Temple and Lehmann bounds for a hollow exponential well in the s wave

In the continuum in three dimensions, H = −∇² + V(r) (ħ = 1, mass ½), with V(r) = −30r e^(−r). Bound the lowest level E with ℓ = 0, using N-term polynomials in r times r e^(−r) or in r² times r e^(−0.4r²) as reduced radial functions. Errors are relative to the binding energy.

Bounds are rounded outwards (lower ones down, upper ones up), and Temple's parameter ρ is rounded down. Errors and the gap come from the printed numbers.

Temple's bound, E ≥ ⟨H⟩ − σ²/(ρ − ⟨H⟩) with σ² = ⟨H²⟩ − ⟨H⟩², follows from (H − E)(H − ρ) ≥ 0. It needs a ρ above ⟨H⟩ and no higher than the rest of this sector's spectrum. Interval arithmetic shows V ≥ −0.017 − 13.49198784 sech²(0.37r). That Pöschl–Teller potential, a constant plus α²s(s − 1)/sinh²(αr) − α²b(b + 1) sech²(αr) with α = 0.37, s = 1 and b = 9.44, adds −α²(b − s − 2n)² to that constant for n nodes. It therefore has its second level at −0.017 − (0.37·6.44)² ≈ −5.695, so take ρ = −5.7. For reference, node counting gives −8.684057 < E < −8.684056. The tables give the N-term Ritz upper bound, that state's variance and Temple bound, and Lehmann's lower bound. Brackets give errors from the middle of the node count's interval.

For u = r e^(−r), Hu/u = 2/r − 1 − 30r e^(−r). ⟨1/r⟩ = 1 and ⟨r e^(−r)⟩ = 8/27 ≈ 0.2962963, so ⟨H⟩ ≈ −7.88889. The square is 4/r² − 4/r + 1 − 120e^(−r) + 60r e^(−r) + 900r²e^(−2r), so ⟨H²⟩ ≈ 8.0000 − 4.0000 + 1.0000 − 35.5556 + 17.7778 + 84.3750 ≈ 71.5972 and σ² ≈ 9.363. Temple subtracts 9.363/2.189 ≈ 4.277.
With u normalized and ru added, the matrices of 1, H and H² are S ≈ [[1, 1.5], [1.5, 3]], H ≈ [[−7.88889, −11.3519], [−11.3519, −18.7531]] and G ≈ [[71.5972, 91.1169], [91.1169, 141.45]]. From the unrounded entries, Ritz's equation is λ² + 11.1523λ + 25.4353 ≈ 0. Lehmann's bound, the best Temple bound in the span, is the root below ρ of det(G − ρH − λ(H − ρS)), here λ² + 6.69580λ − 52.6294 ≈ 0.
N | Ritz | its σ² | its Temple bound | Lehmann
1 | −7.888 (9.2%) | 9.36 | −12.17 (40%) | −12.17 (40%)
2 | −7.95 (8.5%) | 12.26 | −13.40 (54%) | −11.34 (31%)
3 | −8.289 (4.5%) | 3.55 | −9.67 (11%) | −9.28 (6.9%)
4 | −8.566 (1.4%) | 2.37 | −9.40 (8.2%) | −9.09 (4.7%)
6 | −8.617 (0.77%) | 3.94 | −9.97 (15%) | −8.91 (2.6%)
8 | −8.6668 (0.20%) | 0.271 | −8.759 (0.86%) | −8.727 (0.49%)
At N = 8 (40 ms), the Ritz state's innermost 1% of probability carries 27% of σ², and its outermost 1% carries 33%.

For u = r e^(−0.4r²), Hu/u = 2.4 − 0.64r² − 30r e^(−r). ⟨r²⟩ = 15/8 = 1.875 and ⟨r e^(−r)⟩ ≈ 0.3266985, so ⟨H⟩ ≈ −8.600955. The square is 5.76 − 3.072r² + 0.4096r⁴ − 144r e^(−r) + 38.4r³e^(−r) + 900r²e^(−2r), so ⟨H²⟩ ≈ 5.7600 − 5.7600 + 2.4000 − 47.0446 + 21.7507 + 98.0419 ≈ 75.1480 and σ² ≈ 1.1716. Temple subtracts 1.1716/2.9010 ≈ 0.4039.
Adding r²u gives S ≈ [[1, 1.875], [1.875, 5.85938]], H ≈ [[−8.60096, −16.2427], [−16.2427, −41.7366]] and G ≈ [[75.148, 140.988], [140.988, 319.297]]. From the unrounded entries, Ritz's equation is λ² + 13.3216λ + 40.5966 ≈ 0. Lehmann's is λ² + 12.5672λ + 32.4715 ≈ 0.
N | Ritz | its σ² | its Temple bound | Lehmann
1 | −8.600 (0.97%) | 1.17 | −9.01 (3.8%) | −9.01 (3.8%)
2 | −8.602 (0.94%) | 1.13 | −9.00 (3.6%) | −8.94 (2.9%)
3 | −8.630 (0.62%) | 0.832 | −8.92 (2.7%) | −8.87 (2.1%)
4 | −8.657 (0.31%) | 0.499 | −8.83 (1.7%) | −8.80 (1.3%)
6 | −8.6774 (0.077%) | 0.172 | −8.736 (0.60%) | −8.727 (0.49%)
8 | −8.6820 (0.024%) | 0.0704 | −8.706 (0.25%) | −8.704 (0.23%)
At N = 8 (1.1 s), the Ritz state's innermost 1% of probability carries 52% of σ², and its outermost 1% carries 10%. The node count's ρ = −4.79 would take Lehmann's bound to −8.68499 (0.011%).

With ρ = −5.7, the tables give at best −8.704 ≤ E ≤ −8.6820, a gap of 0.25%.